Klein–Gordon levels of a spinless particle in an algebraic well, from both sides

In the continuum in two dimensions (ħ = c = 1, unit mass), (E − V)²ψ = (1 − ∇²)ψ with V = −2.5/(1 + 0.1r²)². Bound the lowest positive E for |m| = 2 and |m| = 3. Errors are relative to the binding energy 1 − E.

Bounds are rounded outwards (lower ones down, upper ones up). Errors come from the printed numbers.

In each sector, and for any φ(r), completing a square gives 1 − ∇² ≥ M = 1 + φ′ + (2|m| + 1)φ/r − φ². A solution needs (E − V)² ≥ M somewhere, and V ≤ 0, so E ≥ inf L with L = V + √M. From above, a trial energy E < 1 is at or above the level once ⟨(E − V)²⟩ ≥ 1 + ⟨p²⟩ in some state, so any reduced radial function u gives E ≤ ⟨V⟩ + √(1 + ⟨p²⟩ − ⟨V²⟩ + ⟨V⟩²). From a simple start, and with coefficients from convex optimization, each step adds the term that does best and can be rounded and proved in interval arithmetic, with near ties going to the shorter formula. A few of the others, picked by rank, are compared with it, using unrounded and uncertified optima. The tables give L at a few radii, the lower bound's error, and the time to round and prove it. Errors are measured from the middle of a validated node count's interval.

Take |m| = 2.
1. With φ = 0.99, M = 4.95/r + 0.0199 and L ≥ 0.124, tightest at r ≈ 1.2 and ∞.
2. Adding r/(4 + r²) removes 76% of the error. That gain would be 99% as large with r e^(−0.5r) and 37% with 1/(0.2 + r). The constant drops out. With φ = 5.7r/(4 + r²), M = 1 + 34.2/(4 + r²) − 43.89r²/(4 + r²)² and L ≥ 0.308, tightest at r ≈ 1.8.
3. Adding r/(25 + r²) removes 79% of the error. That gain would be 93% as large with r e^(−0.2r) and under 1% with e^(−2r). With φ = 4r/(4 + r²) + 7.23r/(25 + r²), M = 1 + 24/(4 + r²) + 43.38/(25 + r²) − 24r²/(4 + r²)² − 57.84r²/((25 + r²)(4 + r²)) − 66.7329r²/(25 + r²)² and L ≥ 0.354, tightest at r ≈ 1.6 and 4.6.
4. Adding r/√(1 + r²) removes 66% of the error. That gain would be 79% as large with r/(1 + r²) and under 1% with e^(−r). With φ = 5r/(4 + r²) + 9.17r/(25 + r²) − 0.418r/√(1 + r²), φ′ + 5φ/r = 20(6 + r²)/(4 + r²)² + 18.34(75 + 2r²)/(25 + r²)² − 0.418(6 + 5r²)/(1 + r²)^(3/2) and L ≥ 0.3619, tightest at r ≈ 0, 1.7 and 3.8.
A node count gives 0.365923 < E < 0.365924.
step | L(0.6) | L(1.2) | L(1.7) | L(2.5) | L(4) | error | time
1 | 0.546 | 0.126 | 0.208 | 0.467 | 0.752 | 38% | 10 ms
2 | 0.501 | 0.359 | 0.310 | 0.367 | 0.607 | 9.1% | 40 ms
3 | 0.416 | 0.363 | 0.355 | 0.375 | 0.361 | 1.9% | 60 ms
4 | 0.3761 | 0.3676 | 0.3620 | 0.3679 | 0.3630 | 0.63% | 0.2 s
u = r^(5/2) e^(−1.4r) has ⟨p²⟩ = 1.96, ⟨V⟩ ≈ −1.2633 and ⟨V²⟩ ≈ 1.8631, so the root is about 1.6410 and E ≤ 0.378 (1.9%). u = r^(5/2) e^(−1.72√(r² + 1.44)) has ⟨p²⟩ ≈ 2.054122, ⟨V⟩ ≈ −1.316926 and ⟨V²⟩ ≈ 1.954522, so the root is about 1.683417 and E ≤ 0.36650 (0.091%). The Schrödinger level, near 0.6222 with its rest mass, is too high by about 40%.

Take |m| = 3.
1. With φ = 0.9, M = 6.3/r + 0.19 and L ≥ 0.414, tightest at r ≈ 1.3 and ∞.
2. Adding r/(4 + r²) removes 88% of the error. That gain would be 99.9% as large with r e^(−0.5r). With φ = 0.6 + 4r/(4 + r²), M = 4.2/r + 0.64 + 32/(4 + r²) − 4.8r/(4 + r²) − 24r²/(4 + r²)² and L ≥ 0.732, tightest at r ≈ 2.2.
3. Adding r e^(−r) removes 96% of the error. That gain would be 96% as large with r/(1 + r²). With φ = 0.24 + 6.58r/(4 + r²) − 1.353r e^(−r), M = 1.68/r + 0.9424 + 52.64/(4 + r²) − 3.1584r/(4 + r²) − 10.824e^(−r) + 2.00244r e^(−r) − 56.4564r²/(4 + r²)² + 17.80548r²e^(−r)/(4 + r²) − 1.830609r²e^(−2r) and L ≥ 0.7719, tightest at r ≈ 2.0 and 3.9.
A node count gives 0.77344 < E < 0.77345.
step | L(1) | L(1.6) | L(2.3) | L(3.3) | L(5) | error | time
1 | 0.481 | 0.447 | 0.642 | 0.876 | 1.000 | 159% | 20 ms
2 | 0.987 | 0.770 | 0.734 | 0.776 | 0.817 | 18% | 50 ms
3 | 0.7760 | 0.7735 | 0.7725 | 0.7730 | 0.7791 | 0.68% | 0.1 s
u = r^(7/2) e^(−1.5r) has ⟨p²⟩ = 9/4 = 2.25, ⟨V⟩ ≈ −0.96485 and ⟨V²⟩ ≈ 1.14660, so the root is about 1.74193 and E ≤ 0.7771 (1.6%). u = r^(7/2) e^(−1.59√(r² + 0.64)) has ⟨p²⟩ ≈ 2.24849, ⟨V⟩ ≈ −0.97093 and ⟨V²⟩ ≈ 1.14338, so the root is about 1.74580 and E ≤ 0.7749 (0.64%).

Without the node counts, the best bounds above put the step from one of these levels to the next between 0.4054 and 0.4130.